Where Temple's bound loses for ¹Σ⁺, ³Σ⁺ and ³Π in LiHe₂H⁶⁺ (line with spacings R, 3R/2 and R, R = 1.25 bohr)

Two electrons move in the continuum around fixed nuclei: He(1), Li, He(2) and H lie on a line in that order, with spacings R, 3R/2 and R, where R = 1.25. In atomic units Ĥ = h₁ + h₂ + 1/r₁₂, with h = −∇²/2 − 2/r_He(1) − 3/r_Li − 2/r_He(2) − 1/r_H. Energies omit the nuclear repulsion, 2/1.25 + 6/1.25 + 6/1.875 + 3/3.125 + 4/3.125 + 2/4.375 ≈ 12.297. The point group is C∞v, of whose rotations about the z axis only multiples of 45° are used to sort the states. In each of the sectors ¹Σ⁺ (totally symmetric), ³Σ⁺ and ³Π (transforming like x), the levels are E₀ ≤ E₁ ≤ …, with each multiplet counted once. How is a trial function's residual spread over kinetic energy, and what does weighting it gain?

Bounds are rounded outwards (lower ones and ρ down, upper ones up), and gaps and percentages come from the printed numbers. Gaps, w and w·m are rounded up, and shares of ‖r‖² down.

Certified lower bounds on the levels of h include −7.526 (1σ), −5.122 (2σ), −4.888 (3σ), −3.598 (1π), −3.340 (4σ), −2.797 (2π) and −2.215 (3π). Their sums bound the levels of Ĥ, as the repulsion is positive. Bazley's projection, 1/r₁₂ ≥ (Q r₁₂ Q)⁻¹ with Q spanned by the pairs of 28 orbitals, restores part of it:

sector | some low configurations without repulsion | Bazley's E₀ ≥ | Bazley's E₁ ≥
¹Σ⁺ | (1σ)² −15.052, 1σ 2σ −12.648, 1σ 3σ −12.414 | −13.517 | −12.028
³Σ⁺ | 1σ 2σ −12.648, 1σ 3σ −12.414, 1σ 4σ −10.866 | −12.058 | −11.715
³Π | 1σ 1π −11.124, 1σ 2π −10.323, 1σ 3π −9.741 | −10.381 | −9.817

For a normalized ψ of K symmetrized correlated Gaussians, λ = ⟨Ĥ⟩ is an upper bound and r = (Ĥ − λ)ψ is the residual. If λ < ρ ≤ E₁, then (Ĥ − E₀)(Ĥ − ρ) ≥ 0, which gives Temple's E₀ ≥ λ − ‖r‖²/(ρ − λ). Even with half its kinetic energy, h is certified to stay above −14.1. So with T the electrons' kinetic energy and any s > 0, Ĥ + c ≥ (T + s)/2 for c = 28.2 + s/2. Dividing the product by Ĥ + c discounts the residual's short wavelengths, and gives the weighted bound E₀ ≥ λ − μ(ρ + c)/(ρ − λ) for a certified μ ≥ 2⟨r|(T + s)⁻¹|r⟩. Both norms are rounded up far enough to cover the rounding of λ.

Both norms come from m(t) = ⟨r|exp(−tT)|r⟩, in which kinetic energies above about 1/t are damped: ‖r‖² = m(0), and μ must be at least 2∫exp(−st)m(t)dt over t > 0. That integrand is convex, so trapezoids overestimate it, and any μ ≥ Σ w·m will do. The weight w is exp(−st) times the lengths of the intervals beside t, with 2/s for the unbounded one. Each sector's first table has m for several bases, and that sum for the largest, all rounded up. Its second compares some smaller bases' gaps with their error, estimated by the height δ of their λ above the best one.

¹Σ⁺ has ρ = −12.028, s = 5 and c = 30.7:

t | m, K = 16 | m, K = 64 | m, K = 256 | w | w·m
0 | 12.0 | 2.52 | 0.362 | 1.00×10⁻⁶ | 3.62×10⁻⁷
1×10⁻⁶ | not computed | not computed | 0.0243 | 5.00×10⁻⁶ | 1.22×10⁻⁷
5×10⁻⁶ | not computed | not computed | 0.00806 | 1.90×10⁻⁵ | 1.54×10⁻⁷
2×10⁻⁵ | not computed | 0.360 | 0.00292 | 9.50×10⁻⁵ | 2.78×10⁻⁷
0.0001 | 4.50 | 0.127 | 0.000891 | 0.000480 | 4.28×10⁻⁷
0.0005 | 1.59 | 0.0370 | 0.000287 | 0.00190 | 5.46×10⁻⁷
0.002 | 0.610 | 0.0133 | 0.000105 | 0.00941 | 9.89×10⁻⁷
0.01 | 0.146 | 0.00330 | 2.83×10⁻⁵ | 0.0457 | 1.30×10⁻⁶
0.05 | 0.0258 | 0.000588 | 4.68×10⁻⁶ | 0.148 | 6.93×10⁻⁷
0.2 | 0.00400 | 8.09×10⁻⁵ | 5.79×10⁻⁷ | 0.203 | 1.18×10⁻⁷

The sum is at most 4.99×10⁻⁶. With μ = 4.99×10⁻⁶ and λ = −13.3772412 the gap is 4.99×10⁻⁶·18.672/1.3492412 ≤ 0.0000691, against Temple's 0.362/1.3492412 ≤ 0.269. So E₀ ∈ [−13.3773103, −13.3772412].

K | λ | δ | ‖r‖² | μ | Temple gap/δ | weighted gap/δ
4 | −13.253 | 0.124 | 25.7 | 0.201 | 169 | 25
8 | −13.336 | 0.0412 | 18.2 | 0.0771 | 338 | 27
16 | −13.366 | 0.0112 | 12.0 | 0.0235 | 801 | 29
32 | −13.3754 | 0.00184 | 5.74 | 0.00425 | 2315 | 32
64 | −13.37701 | 0.000231 | 2.52 | 0.000595 | 8087 | 36

³Σ⁺ has ρ = −11.715, s = 5 and c = 30.7:

t | m, K = 16 | m, K = 64 | m, K = 256 | w | w·m
0 | 10.2 | 3.16 | 0.487 | 5.00×10⁻⁶ | 2.44×10⁻⁶
5×10⁻⁶ | not computed | not computed | 0.0363 | 2.00×10⁻⁵ | 7.26×10⁻⁷
2×10⁻⁵ | not computed | 1.01 | 0.0135 | 9.50×10⁻⁵ | 1.29×10⁻⁶
0.0001 | not computed | 0.399 | 0.00393 | 0.000480 | 1.89×10⁻⁶
0.0005 | 2.30 | 0.129 | 0.00118 | 0.00190 | 2.25×10⁻⁶
0.002 | 1.08 | 0.0429 | 0.000406 | 0.00941 | 3.83×10⁻⁶
0.01 | 0.322 | 0.0109 | 0.000107 | 0.0457 | 4.89×10⁻⁶
0.05 | 0.0686 | 0.00219 | 1.67×10⁻⁵ | 0.148 | 2.48×10⁻⁶
0.2 | 0.0102 | 0.000250 | 1.66×10⁻⁶ | 0.203 | 3.37×10⁻⁷

The sum is at most 2.02×10⁻⁵. With μ = 2.02×10⁻⁵ and λ = −12.04617 the gap is 2.02×10⁻⁵·18.985/0.33117 ≤ 0.00116, against Temple's 0.487/0.33117 ≤ 1.48. So E₀ ∈ [−12.04733, −12.04617].

K | λ | δ | ‖r‖² | μ | Temple gap/δ | weighted gap/δ
4 | −11.872 | 0.174 | 21.3 | 0.221 | 780 | 154
8 | −11.967 | 0.0792 | 14.3 | 0.0800 | 716 | 76
16 | −12.016 | 0.0302 | 10.2 | 0.0467 | 1122 | 98

³Π has ρ = −9.817, s = 10 and c = 33.2 (its Gaussians also reach ³Φ, which Bazley's bound puts above −9.416):

t | m, K = 16 | m, K = 64 | m, K = 256 | w | w·m
0 | 7.00 | 1.58 | 0.527 | 5.00×10⁻⁶ | 2.64×10⁻⁶
5×10⁻⁶ | not computed | not computed | 0.0440 | 2.00×10⁻⁵ | 8.80×10⁻⁷
2×10⁻⁵ | not computed | 0.269 | 0.0183 | 9.50×10⁻⁵ | 1.74×10⁻⁶
0.0001 | 2.57 | 0.123 | 0.00552 | 0.000480 | 2.65×10⁻⁶
0.0005 | 0.942 | 0.0468 | 0.00193 | 0.00190 | 3.67×10⁻⁶
0.002 | 0.442 | 0.0177 | 0.000869 | 0.00932 | 8.10×10⁻⁶
0.01 | 0.146 | 0.00556 | 0.000316 | 0.0435 | 1.38×10⁻⁵
0.05 | 0.0339 | 0.00112 | 6.96×10⁻⁵ | 0.116 | 8.08×10⁻⁶
0.2 | 0.00554 | 0.000167 | 9.81×10⁻⁶ | 0.0474 | 4.65×10⁻⁷

The sum is at most 4.21×10⁻⁵. With μ = 4.21×10⁻⁵ and λ = −10.36046 the gap is 4.21×10⁻⁵·23.383/0.54346 ≤ 0.00182, against Temple's 0.527/0.54346 ≤ 0.970. So E₀ ∈ [−10.36228, −10.36046].

K | λ | δ | ‖r‖² | μ | Temple gap/δ | weighted gap/δ
2 | −10.105 | 0.255 | 22.3 | 0.297 | 304 | 95
4 | −10.241 | 0.119 | 15.7 | 0.108 | 311 | 50
8 | −10.317 | 0.0435 | 9.97 | 0.0483 | 458 | 52
16 | −10.348 | 0.0125 | 7.00 | 0.0184 | 1055 | 65

At most 2.72 m(t) of ‖r‖² can lie at kinetic energies T < 1/t, so the rest lies higher. That share is shown for the largest basis, using a lower bound on its ‖r‖². The table also gives the factors by which the error and the two norms fall as K grows, and the enclosure's width relative to the ionization energy (the ion's ground energy, from a separate trial function, less this level's upper bound: −7.521 + 13.377 = 5.856 for ¹Σ⁺, −7.521 + 12.046 = 4.525 for ³Σ⁺, −7.521 + 10.360 = 2.839 for ³Π).

sector | share of ‖r‖² | K | δ falls by | μ by | ‖r‖² by | width | seconds for the largest basis
¹Σ⁺ | 1 − 2.72·0.0243/0.361 ≥ 81% at T > 1000000 | 16 → 64 | 48 | 39 | 4.8 | 0.0012% | 64
³Σ⁺ | 1 − 2.72·0.0363/0.486 ≥ 79% at T > 200000 | 4 → 16 | 5.8 | 4.7 | 2.1 | 0.026% | 61
³Π | 1 − 2.72·0.0440/0.525 ≥ 77% at T > 200000 | 4 → 16 | 9.5 | 5.9 | 2.2 | 0.064% | 91